Three charges in a plane: bounding the mean inverse distance between particles 1 and 2 from both sides by a moment bootstrap

Particles 1, 2 and 3 move in the xy plane with masses 1, 10 and 0.5 and charges −1, −1 and 1.5, and their centre of mass is at rest. The distances of 1 and 2 from 3 are a and b, and from each other u. Throughout, ∇² stands for Σ∇ᵢ²/mᵢ and ∇f·∇g for Σ∇ᵢf·∇ᵢg/mᵢ, summed over the moving particles. E is the ground-state energy. In units with ħ = 1, in which the Coulomb energy of unit charges at unit distance is 1,
  H = −∇²/2 + V, with V = −3/(2a) − 3/(2b) + 1/u.
Take it as known from a trial state that E ≤ −2.6571. The trial state's other means are not bounds, however. The task is to bound the mean inverse distance between particles 1 and 2 in the exact state, without a basis set.

The configurations are |a − b| ≤ u ≤ a + b. The cosines of the triangle's angles at 1, 2 and 3 are c₁ = (a² + u² − b²)/(2au), c₂ = (b² + u² − a²)/(2bu) and c = (a² + b² − u²)/(2ab). The lowest state is unique and has no nodes, so it is a function of a, b and u. With Δ = ∇²,
  |∇a|² = 3, |∇b|² = 21/10, |∇u|² = 11/10, ∇a·∇b = 2c, ∇a·∇u = c₁, ∇b·∇u = c₂/10, Δa = 3/a, Δb = 21/(10b), Δu = 11/(10u).
The quantity to bound is the mean of O = 1/u. In the trial state, which comes from a large variational calculation, this mean is about 1.08 (computed).

Let ψ be the lowest state, ⟨X⟩ the mean of X with weight |ψ|², and g = ∇ ln ψ. For any function f, ⟨f(H − E)⟩ = 0, which after integrating by parts reads
  ⟨f|g|²/2 + f(V − E) − Δf/4⟩ = 0.
For any vector field Y, integrating by parts gives
  ⟨Y·g + div Y/2⟩ = 0,
where div(h∇v) = ∇h·∇v + hΔv. Here Y and ∇f must stay bounded near the charges, have no jumps, and grow at most like a power, so that no boundary term is left. The bootstrap keeps a few of these identities, forgets that they come from a wave function, and allows any probability distribution of the configuration and of g that satisfies them. The bound is the most extreme mean of any allowed distribution. An identity that this distribution already satisfies can't improve it alone. One that it violates may not either, if other distributions tie with it. To prove a bound, add the identities with multipliers, so that f and Y become sums, and κ multiplies the virial theorem, ⟨|g|²/2 − V′/2⟩ = 0, where V′ is the derivative of V with respect to a dilation, which multiplies each term by its degree in length. Completing the square in g gives
  ⟨f(V − E) − κV′/2 − Δf/4 + div Y/2 − |Y|²/(2(f + κ))⟩ ≤ 0, provided that f ≥ 0 and f + κ ≥ 0.
As f ≥ 0, this stays true with E raised to −2.6571. Call the function in these brackets U. Then if O + U ≥ C everywhere, ⟨O⟩ ≥ C, and if O − U ≤ C everywhere, ⟨O⟩ ≤ C. “Proved” means that this was verified rigorously for all configurations by Bernstein subdivision. Proved bounds are rounded outwards. Limits are for ε → 0⁺, and a vanishing probability can still add to a mean that is large there. The distributions are rounded, so they meet even the kept identities only to within about 3% of their terms.

Each round scans a list of 28 simple identities for single additions, taking each f with its matching Y. It also looks for groups, by adding all the identities up to some degree and, if they gain, dropping the least useful in turn. It sets aside additions that gain too little, are numerically doubtful, or would bring more than 8 new identities or 18 in all. Of the rest it keeps the one with the largest estimate of ln(old gap/new gap)/(n + 1), even if another has a better bound. Here n is the number of identities added, and the gap is to the trial state's mean of O. Any other additions shown are picked afterwards, and only if their bounds are worse and don't nearly tie. The tests on the distributions also come afterwards, and play no part in the choice.

First the lower bound. Start with (1), (2) and (3):
  (1) f = 1: ⟨|g|²⟩/2 − 3⟨1/a⟩/2 − 3⟨1/b⟩/2 + ⟨1/u⟩ − E = 0.
  (2) Y = ∇a: ⟨∇a·g⟩ + 3⟨1/a⟩/2 = 0.
  (3) Y = ∇b: ⟨∇b·g⟩ + 21⟨1/b⟩/20 = 0.
These alone give nothing beyond the range of O itself (computed).

Round 1. Some of the candidate identities:
  (4) Y = ∇u: ⟨∇u·g⟩ + 11⟨1/u⟩/20 = 0.
  (5) f = u: ⟨u|g|²⟩/2 − 11⟨1/u⟩/40 + 1 − 3⟨u/a⟩/2 − 3⟨u/b⟩/2 − E⟨u⟩ = 0.
  (6) Y = u∇a: ⟨u∇a·g⟩ + 3⟨u/a⟩/2 + ⟨c₁⟩/2 = 0.
  (7) Y = u∇b: ⟨u∇b·g⟩ + 21⟨u/b⟩/20 + ⟨c₂⟩/20 = 0.
  (8) Y = u∇u: ⟨u∇u·g⟩ + 11/10 = 0.
  (9) Y = b∇a: ⟨b∇a·g⟩ + 3⟨b/a⟩/2 + ⟨c⟩ = 0.
  (10) Y = b∇b: ⟨b∇b·g⟩ + 21/10 = 0.
  (11) f = a: ⟨a|g|²⟩/2 − 3⟨1/a⟩/4 − 3/2 − 3⟨a/b⟩/2 + ⟨a/u⟩ − E⟨a⟩ = 0.
  (12) Y = a∇b: ⟨a∇b·g⟩ + 21⟨a/b⟩/20 + ⟨c⟩ = 0.
  (13) The virial theorem, from ⟨[H, G]⟩ = 0 for the generator G of dilations: ⟨|g|²⟩/2 − 3⟨1/a⟩/4 − 3⟨1/b⟩/4 + ⟨1/u⟩/2 = 0.
Adding identities to those kept so far would give (computed):
  (4): no gain (meaning under about 1% of what is left to gain)
  (5), (6) and (7): no gain
  (4), (5), (7), (8), (9), (10), (11) and (12): ⟨O⟩ ≥ 0.54
  (13): no gain
Keep (4), (5), (7), (8), (9), (10), (11) and (12). Leaving one of them out would give, for example (computed):
  (4), (5), (7), (8), (9), (10) and (11) alone: ⟨O⟩ ≥ 0.25
  (4), (5), (7), (8), (9), (11) and (12) alone: ⟨O⟩ ≥ 0.05
With f = 0.004 + 0.17a + 0.308u and Y = (0.13 + 0.308b)∇a + (0.04 + 0.2a − 0.34b + 0.5u)∇b + (0.35u − 0.54)∇u, ⟨O⟩ ≥ 0.52 is proved.
The allowed distribution with the smallest ⟨O⟩ is about this one (computed), which no wave function has:
  probability 0.364 at a = 0.32, b = 2.29, u = 2.35 (97° apart as seen from 3), with g = −1.07∇a − 0.64∇b − 0.361∇u
  probability 0.35 at a = 2.41, b = 0.33, u = 2.08 (in line on the same side of 3), with g = −0.22∇a − 1.38∇b − 0.18∇u
  probability 0.22 at a = 1.61, b = 0.23, u = 1.84 (in line on opposite sides of 3), with g = −0.24∇a − 1.43∇b − 0.12∇u
  probability 0.066 at a = 0.38, b = 1.06, u = 0.68 (in line on the same side of 3), with g = −1.64∇a − 0.34∇b + 1.09∇u
  probability 0.23ε² at a = 1/ε², b = 1/ε² + 1/ε, u = 1/ε (both far away, in line on the same side of 3), with g = −1.81∇a + 0.824∇b
  probability 0.059ε² at a = 1/ε, b = 1/ε², u = 1/ε² + 1/ε (both far away, in line on opposite sides of 3), with g = −∇a − 0.519∇b − 1.14∇u
  probability 0.051ε² at a = 1/ε², b = 1/ε, u = 1/ε² + 1/ε (both far away, in line on opposite sides of 3), with g = −1.46∇b − 0.732∇u

Round 2. Some of the candidate identities, tested on this distribution with E = −2.6571:
  (6) as above.
    Here the left side is −4.87 + 5.02 + 0.30 ≈ 0.45.
  (14) Y = a∇u: ⟨a∇u·g⟩ + 11⟨a/u⟩/20 + ⟨c₁⟩/2 = 0.
    Here the left side is −0.047 + 0.376 + 0.298 ≈ 0.627.
  (15) f = bu: ⟨bu|g|²⟩/2 − 11⟨b/u⟩/40 − 21⟨u/b⟩/40 − 3⟨bu/a⟩/2 + ⟨b⟩ − 3⟨u⟩/2 − ⟨c₂⟩/20 − E⟨bu⟩ = 0.
    Here the left side tends to +∞.
  (16) f = b²: ⟨b²|g|²⟩/2 − 21/10 − 3⟨b²/a⟩/2 + ⟨b²/u⟩ − 3⟨b⟩/2 − E⟨b²⟩ = 0.
    Here the left side tends to +∞.
  (17) Y = b²∇a: ⟨b²∇a·g⟩ + 3⟨b²/a⟩/2 + 2⟨bc⟩ = 0.
    Here the left side tends to −∞.
  (13) as above.
    Here the left side is 2.60 − 1.19 − 1.68 + 0.27 ≈ 0.00.
Adding identities to those kept so far would give (computed):
  (6), (14), (15), (16) and (17): ⟨O⟩ ≥ 0.69
  (6): no gain
  (13): no gain
  (14): no gain
Keep (6), (14), (15), (16) and (17). Leaving one of them out would give, for example (computed):
  (6), (15), (16) and (17) alone: ⟨O⟩ ≥ 0.64
With f = 0.02 + 0.22a + 0.535u + 0.2b² and Y = (0.169 + 0.44b + 0.02u + 0.25b²)∇a + (0.03 + 0.2a − 0.05b + 0.88u)∇b + (−0.8 − 0.3a + 0.96u)∇u, ⟨O⟩ ≥ 0.67 is proved.
One more round was tried, but did not end in a better proved bound.

Now the upper bound. Start with (1), (2) and (3).
With f = 1 and Y = ∇a + 1.43∇b, ⟨O⟩ ≤ 3.9 is proved.
The allowed distribution with the largest ⟨O⟩ is about this one (computed), which no wave function has:
  probability 1 at a = 1, b = 2, u = 1 (in line on the same side of 3), with g = −∇a − 1.43∇b
  probability 4.3ε at a = 1 + ε, b = ε, u = 1 (particle 2 at 3, in line on the same side of 3), with g = −∇a − 1.43∇b
  probability 2.9ε at a = ε, b = 1 + ε, u = 1 (particle 1 at 3, in line on the same side of 3), with g = −∇a − 1.43∇b
  probability 2.8ε at a = 1 + ε, b = 1, u = ε (particles 1 and 2 together), with g = −∇a − 1.43∇b

Round 1. Some of the candidate identities, tested on this distribution with E = −2.6571:
  (4) as above.
    Here the left side is 0.86 + 2.09 ≈ 2.95.
  (18) f = b: ⟨b|g|²⟩/2 − 21⟨1/b⟩/40 − 3/2 − 3⟨b/a⟩/2 + ⟨b/u⟩ − E⟨b⟩ = 0.
    Here the left side is 13.0 − 2.5 − 1.5 − 7.4 + 4.8 + 5.3 ≈ 11.7.
  (9) as above.
    Here the left side is −11.7 + 7.4 + 1.0 ≈ −3.3.
  (10) as above.
    Here the left side is −10.0 + 2.1 ≈ −7.9.
  (13) as above.
    Here the left side is 6.51 − 2.93 − 3.60 + 1.90 ≈ 1.88.
Adding identities to those kept so far would give (computed):
  (4): ⟨O⟩ ≤ 3.38
  (9), (10) and (18): no gain
  (13): ⟨O⟩ ≤ 3.00
Keep (13). With f = 0.5, Y = ∇a + 1.43∇b and κ = 1, ⟨O⟩ ≤ 3.01 is proved.

Round 2. Adding identities to those kept so far would give (computed):
  (5), (6) and (7): no gain
  (9), (10) and (18): no gain
  (4): ⟨O⟩ ≤ 2.45
Keep (4). With f = 0.11, Y = 0.56∇a + 0.8∇b + 0.8∇u and κ = 0.9, ⟨O⟩ ≤ 2.46 is proved.
The allowed distribution with the largest ⟨O⟩ is about this one (computed), which no wave function has:
  probability 1 at a = 2, b = 1, u = 1 (in line on the same side of 3), with g = −0.554∇a − 0.792∇b − 0.792∇u
  probability 2.2ε at a = ε, b = 1 + ε, u = 1 (particle 1 at 3, in line on the same side of 3), with g = −0.554∇a − 0.792∇b − 0.792∇u
  probability 1.5ε at a = 1 + ε, b = ε, u = 1 (particle 2 at 3, in line on the same side of 3), with g = −0.554∇a − 0.792∇b − 0.792∇u
  probability 1.5ε at a = 1 + ε, b = 1, u = ε (particles 1 and 2 together), with g = −0.554∇a − 0.792∇b − 0.792∇u

Round 3. Some of the candidate identities, tested on this distribution with E = −2.6571:
  (5) as above.
    Here the left side is 2.72 − 0.69 + 1.00 − 4.05 − 3.75 + 2.66 ≈ −2.11.
  (6) as above.
    Here the left side is −4.04 + 4.05 + 0.50 ≈ 0.51.
  (7) as above.
    Here the left side is −2.69 + 2.63 − 0.05 ≈ −0.11.
  (11) as above.
    Here the left side is 5.44 − 2.03 − 1.50 − 5.25 + 3.50 + 5.31 ≈ 5.47.
  (19) Y = a∇a: ⟨a∇a·g⟩ + 3 = 0.
    Here the left side is −8.08 + 3.00 ≈ −5.08.
  (12) as above.
    Here the left side is −5.38 + 3.68 + 1.00 ≈ −0.70.
Adding identities to those kept so far would give (computed):
  (5), (6) and (7): no gain
  (11), (12) and (19): ⟨O⟩ ≤ 2.14
Keep (11), (12) and (19). With f = 0.005 + 0.32a, Y = 0.67∇a + (0.77 + 0.5a)∇b + 0.9∇u and κ = 1, ⟨O⟩ ≤ 2.17 is proved.
One more round was tried, but did not end in a better proved bound.

Together, 0.67 ≤ ⟨O⟩ ≤ 2.17.